Density-matrix bounds for SnBr₂ as Br1–Sn–Br2 bends, (8e, 7o)

The model geometry is C2v, with these bond lengths in Å: each Sn–Br 2.54. Angle: Br1–Sn–Br2 100°. From there the angle Br1–Sn–Br2 is set to θ = 75°, 90°, 105°, 120°, 135°, 150°, 165° and 180°. At each point H is the Coulomb Hamiltonian of 8 electrons in the 7 natural orbitals of a ¹A₁ CASSCF/def2-SVP (core potential on Sn) solution, with 42 inner orbitals (17 a₁, 5 a₂, 6 b₁, 14 b₂) kept full. This finite model is defined by its integrals in double precision, and its lower bounds say nothing about the continuum.

Orbitals at 105° (C2v labels; main atomic weights):
1 (a₂): nonbonding π; Br 4p 89%, non-valence 11%
2 (b₁): π(Sn–Br); Br 4p 89%, Sn 5p 10%
3 (b₂): σ(Sn–Br); Br 4p 77%, Sn 5p 19%
4 (a₁): on Sn; Sn 5s 68%, Sn 5p 21%
5 (b₁): Sn 5pπ
6 (b₂): σ*(Sn–Br); Sn 5p 66%, Br 4p 17%, non-valence 13%
7 (a₁): σ*(Sn–Br); Sn 5p 45%, Br 4p 17%, non-valence 29%

E(θ) is H's lowest singlet eigenvalue, in millihartree (mEh) from −5357.670 hartree. The correlation energy will mean its depth below the restricted Hartree–Fock solution of H that is reached from Φ, the closed-shell determinant of these orbitals with most weight in that state. How do the lower bounds hold up along this path, and do MP2 or coupled cluster fall below them?

Energy bounds are rounded outwards (lower ones down, upper ones up), and MP2, CCSD and CCSD(T) energies towards E. The bounds' gaps, and the percentages that follow, come from the printed numbers.

⟨H⟩ is linear in the one- and two-electron density matrices (the moments), so its minimum under conditions that every state obeys is a lower bound, here certified in interval arithmetic. The minimizing moments are called the optimum. With annihilators a, occupations n = a†a and their total N, ⟨B†B⟩ ≥ 0 for any linear combination B of monomials aa (D), a†a† (Q) or a†a (G). For aaa (T1) or a†aa (T2), the three-electron terms cancel in ⟨B†B + BB†⟩ ≥ 0. The moments are spin-invariant, and obey the sum rules ⟨X(N − 8)⟩ = ⟨XS_z⟩ = 0 for X = 1 or a†a.

Full CI gives the trial state Ψ (¹A₁), which is numerically exact, so the gaps below are the lower bounds' own slack.
θ | natural occupations | weight of Φ | correlation energy | E ≤
75° | 2.00 2.00 1.99 1.93 0.05 0.03 0.01 | 0.96 | 30.4 | −5.090
90° | 2.00 2.00 1.99 1.92 0.05 0.03 0.01 | 0.96 | 30.2 | −28.308
105° | 2.00 2.00 1.99 1.92 0.05 0.02 0.01 | 0.95 | 30.5 | −30.627
120° | 2.00 2.00 1.99 1.92 0.06 0.02 0.02 | 0.95 | 31.3 | −22.849
135° | 2.00 2.00 1.99 1.91 0.06 0.02 0.02 | 0.95 | 32.6 | −8.927
150° | 2.00 2.00 1.99 1.90 0.06 0.03 0.02 | 0.94 | 34.3 | 7.719
165° | 2.00 1.99 1.99 1.89 0.06 0.05 0.02 | 0.94 | 35.9 | 22.487
180° | 2.00 1.99 1.99 1.88 0.06 0.06 0.01 | 0.93 | 36.5 | 28.762

Lower bounds, with each gap as a share of the correlation energy:
θ | DQ | DQG | DQG+T1 | DQG+T1+T2
75° | −56.6 (169%) | −7.34 (7.4%) | −5.795 (2.3%) | −5.139 (0.16%)
90° | −73.1 (148%) | −30.43 (7.0%) | −28.969 (2.2%) | −28.348 (0.13%)
105° | −73.4 (140%) | −32.77 (7.0%) | −31.306 (2.2%) | −30.664 (0.12%)
120° | −65.8 (137%) | −25.13 (7.3%) | −23.588 (2.4%) | −22.885 (0.12%)
135° | −53.1 (136%) | −11.44 (7.7%) | −9.766 (2.6%) | −8.964 (0.11%)
150° | −38.5 (135%) | 4.94 (8.1%) | 6.750 (2.8%) | 7.680 (0.11%)
165° | −22.1 (124%) | 19.60 (8.0%) | 21.468 (2.8%) | 22.449 (0.11%)
180° | −12.5 (113%) | 26.14 (7.2%) | 27.770 (2.7%) | 28.733 (0.079%)
mean seconds | 0.09 | 0.2 | 0.3 | 1.4

Next is the DQG optimum, uncertified. An eigenvalue is the least value of a condition's mean square over B with coefficients of norm 1 (– if above −10⁻⁵).
θ | DQG gap | largest difference from Ψ's occupations | T1 eigenvalue | T2 eigenvalue | gap closed by T1
75° | 2.25 | 0.0038 | −0.0030 | −0.0042 | 69%
90° | 2.122 | 0.0035 | −0.0029 | −0.0039 | 69%
105° | 2.143 | 0.0036 | −0.0031 | −0.0041 | 68%
120° | 2.281 | 0.0038 | −0.0034 | −0.0045 | 68%
135° | 2.513 | 0.0046 | −0.0041 | −0.0053 | 67%
150° | 2.779 | 0.0059 | −0.0047 | −0.0063 | 65%
165° | 2.887 | 0.0067 | −0.0046 | −0.0080 | 65%
180° | 2.622 | 0.0066 | −0.0050 | −0.0087 | 62%

At 105°, Ψ has the leading weights |2222000⟩ 0.955, |2220200⟩ 0.024, |2220020⟩ 0.0086 (digits are occupations of that point's natural orbitals, in order). The DQG optimum violates T2, for example on orbitals 3 [σ(Sn–Br)], 4 [on Sn] and 6, 7 [σ*(Sn–Br)]. Take B₁ = a†₇↓a₆↑a₄↑ and B₂ = a†₇↓a₇↑a₃↑ (braces are anticommutators).
rounded mean of | Ψ | DQG
{B₁†, B₁} = n₄↑n₆↑(1−n₇↓) + (1−n₄↑)(1−n₆↑)n₇↓ = n₇↓ + n₄↑n₆↑ − n₄↑n₇↓ − n₆↑n₇↓ | 0.0069 | 0.0073
{B₂†, B₂} = n₃↑n₇↑(1−n₇↓) + (1−n₃↑)(1−n₇↑)n₇↓ | 0.0021 | 0.0006
{B₁†, B₂} = [(1−n₇↓) + n₇↓]a†₄↑a†₆↑a₇↑a₃↑ = a†₄↑a†₆↑a₇↑a₃↑ | −0.0034 | −0.0036
In the last column the cross term's size exceeds the Cauchy–Schwarz limit √(0.0073×0.0006) = 0.0021. For B = B₁ + 2B₂, ⟨B†B + BB†⟩ = 0.0073 + 4×0.0006 − 4×0.0036 = −0.0047, against 0.0017 in Ψ. Alone, this 2×2 block gives E ≥ −32.70, closing 3.3% of the gap.

That optimum also violates T1, for example on orbitals 1 [nonbonding π], 3 [σ(Sn–Br)], 4 [on Sn], 5 [Sn 5pπ] and 6 [σ*(Sn–Br)]. Take B₁ = a₅↑a₃↑a₁↓ and B₂ = a₆↑a₄↓a₃↑.
rounded mean of | Ψ | DQG
{B₁†, B₁} = n₁↓n₃↑n₅↑ + (1−n₁↓)(1−n₃↑)(1−n₅↑) = 1 − n₁↓ − n₃↑ − n₅↑ + n₁↓n₃↑ + n₁↓n₅↑ + n₃↑n₅↑ | 0.0254 | 0.0267
{B₂†, B₂} = n₃↑n₄↓n₆↑ + (1−n₃↑)(1−n₄↓)(1−n₆↑) | 0.0009 | −0.0001
{B₁†, B₂} = −[n₃↑ + (1−n₃↑)]a†₁↓a†₅↑a₆↑a₄↓ = −a†₁↓a†₅↑a₆↑a₄↓ | 0.0023 | 0.0035
The last column's −0.0001 for B₂ is already impossible, and the cross term makes it worse. For B = B₁ − 5B₂, ⟨B†B + BB†⟩ = 0.0267 − 25×0.0001 − 10×0.0035 = −0.0108, against 0.0249 in Ψ. Alone, this 2×2 block gains next to nothing.

At 165°, where the DQG gap is largest in mEh, Ψ has the leading weights |2222000⟩ 0.936, |2220200⟩ 0.028, |2220020⟩ 0.022. The DQG optimum violates T2, for example on orbitals 3 [σ(Sn–Br)], 6 [on Sn] and 7 [σ*(Sn–Br)]. Take B₁ = a†₇↓a₆↑a₃↑ and B₂ = a†₆↓a₇↑a₃↑.
rounded mean of | Ψ | DQG
{B₁†, B₁} = n₃↑n₆↑(1−n₇↓) + (1−n₃↑)(1−n₆↑)n₇↓ = n₇↓ + n₃↑n₆↑ − n₃↑n₇↓ − n₆↑n₇↓ | 0.0244 | 0.0252
{B₂†, B₂} = n₃↑(1−n₆↓)n₇↑ + (1−n₃↑)n₆↓(1−n₇↑) | 0.0046 | 0.0014
{B₁†, B₂} = −[n₃↑ + (1−n₃↑)]a†₆↑a†₆↓a₇↓a₇↑ = −a†₆↑a†₆↓a₇↓a₇↑ | −0.0094 | −0.0102
In the last column the cross term's size exceeds the Cauchy–Schwarz limit √(0.0252×0.0014) = 0.0059. For B = B₁ + 2B₂, ⟨B†B + BB†⟩ = 0.0252 + 4×0.0014 − 4×0.0102 = −0.0100, against 0.0052 in Ψ. Alone, this 2×2 block gives E ≥ 19.72, closing 4.2% of the gap.

That optimum also violates T1, for example on orbitals 2 [π(Sn–Br)], 4 [σ*(Sn–Br)] and 6 [on Sn]. Take B₁ = a₄↓a₄↑a₂↑ and B₂ = a₆↓a₆↑a₂↑.
rounded mean of | Ψ | DQG
{B₁†, B₁} = n₂↑n₄↑n₄↓ + (1−n₂↑)(1−n₄↑)(1−n₄↓) = 1 − n₂↑ − n₄↑ − n₄↓ + n₂↑n₄↑ + n₂↑n₄↓ + n₄↑n₄↓ | 0.9399 | 0.9464
{B₂†, B₂} = n₂↑n₆↑n₆↓ + (1−n₂↑)(1−n₆↑)(1−n₆↓) | 0.0249 | 0.0228
{B₁†, B₂} = [n₂↑ + (1−n₂↑)]a†₄↑a†₄↓a₆↓a₆↑ = a†₄↑a†₄↓a₆↓a₆↑ | −0.1459 | −0.1527
In the last column the cross term's size exceeds the Cauchy–Schwarz limit √(0.9464×0.0228) = 0.1469. For B = B₁ + 6B₂, ⟨B†B + BB†⟩ = 0.9464 + 36×0.0228 − 12×0.1527 = −0.0652, against 0.0855 in Ψ. Alone, this 2×2 block gives E ≥ 19.63, closing 1.0% of the gap.

At 180°, Ψ has the leading weights |2222000⟩ 0.934, |2220020⟩ 0.028, |2220200⟩ 0.027. The DQG optimum violates T1, for example on orbitals 4 [σ*(Sn–Br)], 5 [π*(Sn–Br)], 6 [Sn 5pπ] and 7 [σ*(Sn–Br)]. Take B₁ = a₇↓a₇↑a₆↑, B₂ = a₆↑a₅↓a₅↑ and B₃ = a₆↑a₄↓a₄↑.
rounded mean of | Ψ | DQG
{B₁†, B₁} = n₆↑n₇↑n₇↓ + (1−n₆↑)(1−n₇↑)(1−n₇↓) = 1 − n₆↑ − n₇↑ − n₇↓ + n₆↑n₇↑ + n₆↑n₇↓ + n₇↑n₇↓ | 0.9617 | 0.9675
{B₂†, B₂} = n₅↑n₅↓n₆↑ + (1−n₅↑)(1−n₅↓)(1−n₆↑) | 0.9386 | 0.9368
{B₃†, B₃} = n₄↑n₄↓n₆↑ + (1−n₄↑)(1−n₄↓)(1−n₆↑) | 0.0296 | 0.0272
{B₁†, B₂} = [n₆↑ + (1−n₆↑)]a†₇↑a†₇↓a₅↓a₅↑ = a†₇↑a†₇↓a₅↓a₅↑ | 0.0094 | 0.0099
{B₁†, B₃} = [n₆↑ + (1−n₆↑)]a†₇↑a†₇↓a₄↓a₄↑ = a†₇↑a†₇↓a₄↓a₄↑ | −0.0534 | −0.0566
{B₂†, B₃} = [n₆↑ + (1−n₆↑)]a†₅↑a†₅↓a₄↓a₄↑ = a†₅↑a†₅↓a₄↓a₄↑ | −0.1576 | −0.1610
For B = B₁ + 2B₂ + 11B₃, the last column gives ⟨B†B + BB†⟩ = 0.9675 + 4×0.9368 + 121×0.0272 + 4×0.0099 − 22×0.0566 − 44×0.1610 = −0.2837, against 0.2261 in Ψ. Alone, this 3×3 block, the better of two tried, gives E ≥ 26.66, closing 20% of the gap.

MP2, CCSD (iterated from the CISD amplitudes) and CCSD(T) are floating-point values for the same H, on the restricted Hartree–Fock solution that Φ relaxes to.
θ | HOMO–LUMO gap (hartree) | MP2 | CCSD | CCSD(T)
75° | 0.48 | 5.8 | −4.80 | −5.033
90° | 0.48 | −17.3 | −28.06 | −28.258
105° | 0.47 | −19.4 | −30.38 | −30.575
120° | 0.45 | −11.2 | −22.58 | −22.790
135° | 0.43 | 3.4 | −8.61 | −8.859
150° | 0.42 | 21.1 | 8.08 | 7.795
165° | 0.42 | 37.0 | 22.84 | 22.557
180° | 0.43 | 43.9 | 29.07 | 28.820
All the values shown lie above the upper bounds, and so above E.

One point's lower bound and another's upper bound enclose E(180°) − E(105°), which the trial energies put at 59.389.
conditions | at least | at most | width over that
DQG | 26.14 − (−30.627) = 56.767 | 28.762 − (−32.77) = 61.532 | 8.0%
DQG+T1 | 27.770 − (−30.627) = 58.397 | 28.762 − (−31.306) = 60.068 | 2.8%
DQG+T1+T2 | 28.733 − (−30.627) = 59.36 | 28.762 − (−30.664) = 59.426 | 0.11%
DQG proves that 105° is the lowest of these points in this orbital space, whereas DQ cannot rule out 75°, 90°, 120°, 135° or 150°.